A quantum dot of 23 unit cubes in four layers

Layer 1:
· · · · ·
A B · · ·
C D E F G
H I · · ·
· J · · ·

Layer 2:
· · · · ·
· K · · ·
· L M N O
· · · · ·
· · · · ·

Layer 3:
· P Q · ·
· R S · ·
· T U V ·
· · · · ·
· · · · ·

Layer 4:
· · · · ·
· · · · ·
· · · W ·
· · · · ·
· · · · ·

Layers are stacked along z, with x to the right and y up the page. Bound the lowest eigenvalue λ of the continuum −∇² in the union of A to W, with ψ = 0 on its surface. Is the seven-point finite-difference eigenvalue a bound here?

Bounds are rounded outwards (lower ones down, upper ones up). Gaps come from the printed bounds.

Enlarging the dot lowers λ, so the enclosing 5×5×4 box gives λ ≥ π²(1/25 + 1/25 + 1/16) ≥ 1.406. The ball of the same volume 23, with a radius just under 1.7642, lies lower too (Faber–Krahn), so λ ≥ π²/1.7642² ≥ 3.171. Along a wall-to-wall chord of length ℓ, the kinetic energy is at least π²/ℓ² per unit probability. Summed over the axis-parallel chords through a point, 1/ℓ² is 1/25 + 1/16 + 1/9 = 769/3600 in D; 1/9 + 1/9 + 1/9 = 1/3 in T and U; 1/16 + 1/9 + 1/4 = 61/144 in B and L; 1/9 + 1/9 + 1/4 = 17/36 in R; 1/25 + 1/16 + 1 = 441/400 in F; 1/16 + 1/16 + 1 = 9/8 in N; and no less in A, C, E, G, H, I, J, K, M, O, P, Q, S, V and W. So λ ≥ 769π²/3600 ≥ 2.108.

A plane section, which costs at least its own lowest level (certified separately), can replace two of the chords. Each cube then pays for its section and for the chord normal to it.

normal | sections and their lower bounds | a cheapest cube | λ ≥
x | BDIJKLPRT 3.40; EMQSU 9.18; FNVW 10.48; ACH 10.96; GO 12.33 | D: 3.40 + π²/25 | 3.79
y | CDEFGLMNOTUVW 1.90; ABKRS 8.98; HI, PQ 12.33; J 19.73 | D: 1.90 + π²/16 | 2.51
z | ABCDEFGHIJ 3.20; PQRSTUV 3.47; KLMNO 9.31; W 19.73 | F: 3.20 + π²/16 | 3.81

The inscribed 3×1×3 box DEFLMNTUV gives λ ≤ 11π²/9 ≤ 12.07. A better trial state mixes the normalized ground states of four boxes, each extended by zero: u₁ on DEFLMNTUV (3×1×3, level 12.07), u₂ on ABCDHI (2×3×1, level 13.44), u₃ on BDKLRT (1×2×3, level 13.44) and u₄ on PQRSTU (2×3×1, level 13.44). Where they overlap, (∫uᵢuⱼ, ∫∇uᵢ·∇uⱼ) is (0.0478, −0.0619) for u₁u₂; (0.214, 1.01) for u₁u₃; (0.103, 0.342) for u₁u₄; (0.174, 0.812) for u₂u₃ and u₃u₄. These are rounded to the safe side, and ψ = 10u₁ + 5u₂ + 8u₃ + 5u₄ has ∫ψ² ≥ 291.16 and ∫|∇ψ|² ≤ 3058.69, so λ ≤ 10.51.

Hersch's method gives each shared face its own number p, and adds p∫ψ² over that face to the energy on one side and −p∫ψ² on the other, which changes nothing in total. Each cube then separates into intervals with these Robin coefficients at their ends (∞ at walls), and λ is at least the lowest cube's level. The table gives each interval's two coefficients and its ground state, with rounded constants and coordinates measured within the cube, and adds up the exact levels, each rounded down.

cube | x ends: ground state | y | z | level ≥
A | (∞, −1.9): sinh(1.80x) | (−0.3, ∞): sin(1.35(1−y)) | (∞, ∞): sin(πz) | −3.24 + 1.82 + 9.86 = 8.44
B | (1.9, ∞): sin(2.27(1−x)) | (−1, ∞): (1−y) | (∞, 0.4): sin(1.79z) | 5.14 + 3.20 = 8.34
C | (∞, −1.7): sinh(1.55x) | (1.1, 0.3): cos(1.07y − 0.80) | (∞, ∞): sin(πz) | −2.42 + 1.14 + 9.86 = 8.58
D | (1.7, 1.7): cos(1.62x − 0.81) | (2.4, 1): sin(1.56y + 0.58) | (∞, 0.4): sin(1.79z) | 2.62 + 2.44 + 3.20 = 8.26
E | (−1.7, 1.3): cosh(1.72(1−x) + 0.99) | (∞, ∞): sin(πy) | (∞, −0.4): sin(1.26z) | −2.95 + 9.86 + 1.59 = 8.50
F | (−1.3, 1.4): sinh(1.29(1−x) + 1.6) | (∞, ∞): sin(πy) | (∞, −0.9): sin(0.542z) | −1.67 + 9.86 + 0.29 = 8.48
G | (−1.4, ∞): sinh(1.14(1−x)) | (∞, ∞): sin(πy) | (∞, −1): z | −1.31 + 9.86 = 8.55
H | (∞, −1.3): sinh(0.978x) | (∞, −1.1): sinh(0.553y) | (∞, ∞): sin(πz) | −0.96 − 0.31 + 9.86 = 8.59
I | (1.3, ∞): sin(2.12(1−x)) | (3.3, −2.4): sinh(2.39y + 0.92) | (∞, ∞): sin(πz) | 4.49 − 5.73 + 9.86 = 8.62
J | (∞, ∞): sin(πx) | (∞, −3.3): sinh(3.29y) | (∞, ∞): sin(πz) | 9.86 − 10.83 + 9.86 = 8.89
K | (∞, ∞): sin(πx) | (−1.1, ∞): sinh(0.553(1−y)) | (−0.4, −0.7): cosh(1.11z − 0.38) | 9.86 − 0.31 − 1.25 = 8.30
L | (∞, 1.2): sin(2.09x) | (∞, 1.1): sin(2.06y) | (−0.4, 0.2): cosh(0.547(1−z) + 0.38) | 4.37 + 4.24 − 0.30 = 8.31
M | (−1.2, 1.4): sinh(1.18(1−x) + 1.2) | (∞, ∞): sin(πy) | (0.4, −0.4): exp(0.4z) | −1.40 + 9.86 − 0.16 = 8.30
N | (−1.4, 2.4): sinh(1.35(1−x) + 0.64) | (∞, ∞): sin(πy) | (0.9, −0.2): cos(0.648z − 0.95) | −1.82 + 9.86 + 0.41 = 8.45
O | (−2.4, ∞): sinh(2.36(1−x)) | (∞, ∞): sin(πy) | (1, ∞): sin(2.03(1−z)) | −5.56 + 9.86 + 4.11 = 8.41
P | (∞, 0.9): sin(1.99x) | (−2.4, ∞): sinh(2.36(1−y)) | (∞, ∞): sin(πz) | 3.97 − 5.56 + 9.86 = 8.27
Q | (−0.9, ∞): sin(0.542(1−x)) | (−1.5, ∞): sinh(1.29(1−y)) | (∞, ∞): sin(πz) | 0.29 − 1.66 + 9.86 = 8.49
R | (∞, 0.9): sin(1.99x) | (−0.4, 2.4): sin(0.783(1−y) + 0.32) | (0.7, ∞): sin(1.92(1−z)) | 3.97 + 0.61 + 3.68 = 8.26
S | (−0.9, ∞): sin(0.542(1−x)) | (−1.3, 1.5): sinh(1.28(1−y) + 1.3) | (∞, ∞): sin(πz) | 0.29 − 1.66 + 9.86 = 8.49
T | (∞, 0.3): sin(1.74x) | (∞, 0.4): sin(1.79y) | (−0.2, ∞): sin(1.43(1−z)) | 3.03 + 3.20 + 2.05 = 8.28
U | (−0.3, 1.9): sin(0.813(1−x) + 0.40) | (∞, 1.3): sin(2.12y) | (0.4, ∞): sin(1.79(1−z)) | 0.66 + 4.49 + 3.20 = 8.35
V | (−1.9, ∞): sinh(1.80(1−x)) | (∞, ∞): sin(πy) | (0.2, 3.3): sin(1.34(1−z) + 0.38) | −3.24 + 9.86 + 1.78 = 8.40
W | (∞, ∞): sin(πx) | (∞, ∞): sin(πy) | (−3.3, ∞): sinh(3.29(1−z)) | 9.86 + 9.86 − 10.83 = 8.89

Hence λ ≥ 8.26, set by D and R, which beats the planes' 3.81. Subdividing tightens this. Each row below uses the optimal p on its grid for the lower bound, and Rayleigh–Ritz with piecewise triquadratic functions for the upper one. Graded parts grow as 1:3:5 from both ends.

parts per side | numbers p | functions | lower | upper | gap/upper | time
1 | 33 | 67 | 8.34 | 9.67 | 14% | 10 ms
2 equal | 408 | 951 | 8.65 | 9.45 | 8.5% | 70 ms
4 equal | 3840 | 9583 | 8.98 | 9.37 | 4.2% | 0.9 s
4 graded | 3840 | 9583 | 9.07 | 9.34 | 2.9% | 1.2 s
6 graded | 13608 | 34727 | 9.19 | 9.33 | 1.5% | 9.9 s

On a box, the seven-point Laplacian always underestimates λ. On this region it gives, in floating point:

spacing | inner points | eigenvalue | verdict
1/2 | 67 | 9.20 | inside the enclosure
1/3 | 338 | 9.49 | too high
1/4 | 951 | 9.51 | too high
1/6 | 3755 | 9.47 | too high
1/8 | 9583 | 9.44 | too high

So it is not a lower bound here.